Spin- and valley-polarized electrons in graphene's n = 1 Landau level at ν = 4/5 with Coulomb repulsion: bounds in the thermodynamic limit

Spin- and valley-polarized electrons are restricted to graphene's n = 1 Landau level of the infinite plane, at filling ν = 4/5. In units of the magnetic length ℓ and e²/ℓ, the potential's Fourier transform is 2πf(q)/q with f = 1, the level's form factor is F(q) exp(−q²/4) with F = 1 − (1/4) q², and a uniform background cancels the q = 0 term. Bound e, the least energy per particle of a translation-invariant state.

Bounds are rounded outwards (lower ones down, upper ones up). Gaps come from the printed numbers.

A full level has the exchange energy −X, with X = ½∫ f F² exp(−q²/2) dq ≈ 0.430827 (rounded up), and uniform Hartree–Fock has e₀ = −νX ≈ −0.34466. Fourier components b_G of the local filling add Σ b_G² U(G)/(2ν), where U is the direct minus the exchange potential. These periodic states (the crystals are triangular), averaged over translations, bound e from above. Each shows its first shells with |b_G| > 0.002, with U at the unrounded G, and r collects the other shells and the rounding.
Stripes of wave number 1.25, G ≈ 1.25, 2.50, 3.75: e₀ + (5/8)·[2·0.187²·(−0.577) + 2·0.151²·(−0.477) + 2·0.101²·(−0.295) + r] ≤ −0.388, with r ≈ −0.002.
Hole crystal, G ≈ 1.20, 2.09, 2.41: e₀ + (5/8)·[6·0.139²·(−0.557) + 6·0.067²·(−0.562) + 6·0.047²·(−0.496) + r] ≤ −0.39953, with r ≈ −0.00152.
Two-hole bubbles, G ≈ 0.85, 1.48, 1.70: e₀ + (5/8)·[6·0.137²·(−0.232) + 6·0.053²·(−0.626) + 6·0.027²·(−0.623) + r] ≤ −0.375, with r ≈ −0.01.
Three-hole bubbles, G ≈ 0.70, 1.20, 1.39: e₀ + (5/8)·[6·0.136²·0.069 + 6·0.050²·(−0.557) + 6·0.023²·(−0.616) + r] ≤ −0.354, with r ≈ −0.013.

The pair projector on relative angular momentum m has the Fourier transform 4π L_m(q²) exp(−q²/2), with Laguerre's L_m. A positive-definite interaction costs at least its Hartree energy less its self-energy, which for that projector is ν − (−1)^m per particle. Pairs with even m don't occur, so their energies can be changed freely, and the others can be lowered. So add any pair energies w_m with w_m ≤ 0 for odd m and P(q) = f F² + 2q Σ w_m L_m(q²) ≥ 0 for q ≥ 0. As hole pairs can't be negative, the number of pairs per particle at each odd m is also at least 2(2ν − 1)/ν = 3/2. Then e ≥ −X − (1/5) Σ_even w_m + (3/10) Σ_odd w_m.
With w₀, …, w₂ = −0.146, −0.068, 0, Σ w_m L_m(x) = −0.214 + 0.068 x, at x = q². An exact root count shows P ≥ 0, with a local minimum of 0.0015 at q ≈ 1.58. So e ≥ −0.430827 + (−1/5)·(−0.146) + (3/10)·(−0.068) ≥ −0.42203.
With w₀, …, w₆ = −0.328, −0.161, −0.078, −0.026, −0.008, −0.002, 0, Σ w_m L_m(x) = −0.603 + 0.437 x − 0.224 x²/2! + 0.078 x³/3! − 0.018 x⁴/4! + 0.002 x⁵/5!, at x = q². An exact root count shows P ≥ 0, with local minima of 0.00038 at q ≈ 1.24 and 0.014 at q ≈ 2.36. So e ≥ −0.430827 + (−1/5)·(−0.414) + (3/10)·(−0.189) ≥ −0.40473.

The table gives the best such bound, with w_m to six places, as more m are used, so its rows are separate certificates that can beat the more coarsely rounded working above. It also describes the dual optimum (uncertified): the rings where P = 0, which carry all its structure factor, and its pairs per particle in each channel, which would be 8/5 without correlations.
m ≤ | e ≥ | gap | first rings, q | pairs, m = 1, 3, … | time
0 | −0.43083 | 57% | – | – | 50 ms
2 | −0.42194 | 41% | 1.58 | 1.50 | 0.4 s
4 | −0.40653 | 13% | 1.32, 2.75 | 1.50, 1.50 | 0.3 s
6 | −0.40428 | 8.7% | 1.24, 2.38, 3.71 | 1.50, 1.50, 1.50 | 0.3 s
8 | −0.40393 | 8.0% | 1.22, 2.27, 3.38 | 1.50, 1.50, 1.50, 1.50 | 0.3 s
12 | −0.40393 | 8.0% | 1.22, 2.26, 3.37 | 1.50, 1.50, 1.50, 1.51 | 0.3 s
20 | −0.40383 | 7.8% | 1.21, 2.17, 2.67 | 1.50, 1.50, 1.50, 1.60 | 0.6 s
32 | −0.40381 | 7.8% | 1.20, 2.05, 2.41 | 1.50, 1.50, 1.50, 1.62 | 1 s
So −0.40381 ≤ e ≤ −0.39953, with the lower bound from the row m ≤ 32, whose own certificate isn't printed. Gaps are shares of e₀ − (−0.39953) = 0.05487, and include the trial state's error.

Other fillings, with m ≤ 20:
ν | e ≥ | e ≤ | best state tried
1/6 | −0.29917 | −0.28684 | electron crystal
1/4 | −0.35241 | −0.32630 | electron crystal
1/3 | −0.38900 | −0.34623 | electron crystal
2/5 | −0.40805 | −0.35440 | electron crystal
1/2 | −0.42616 | −0.36133 | electron crystal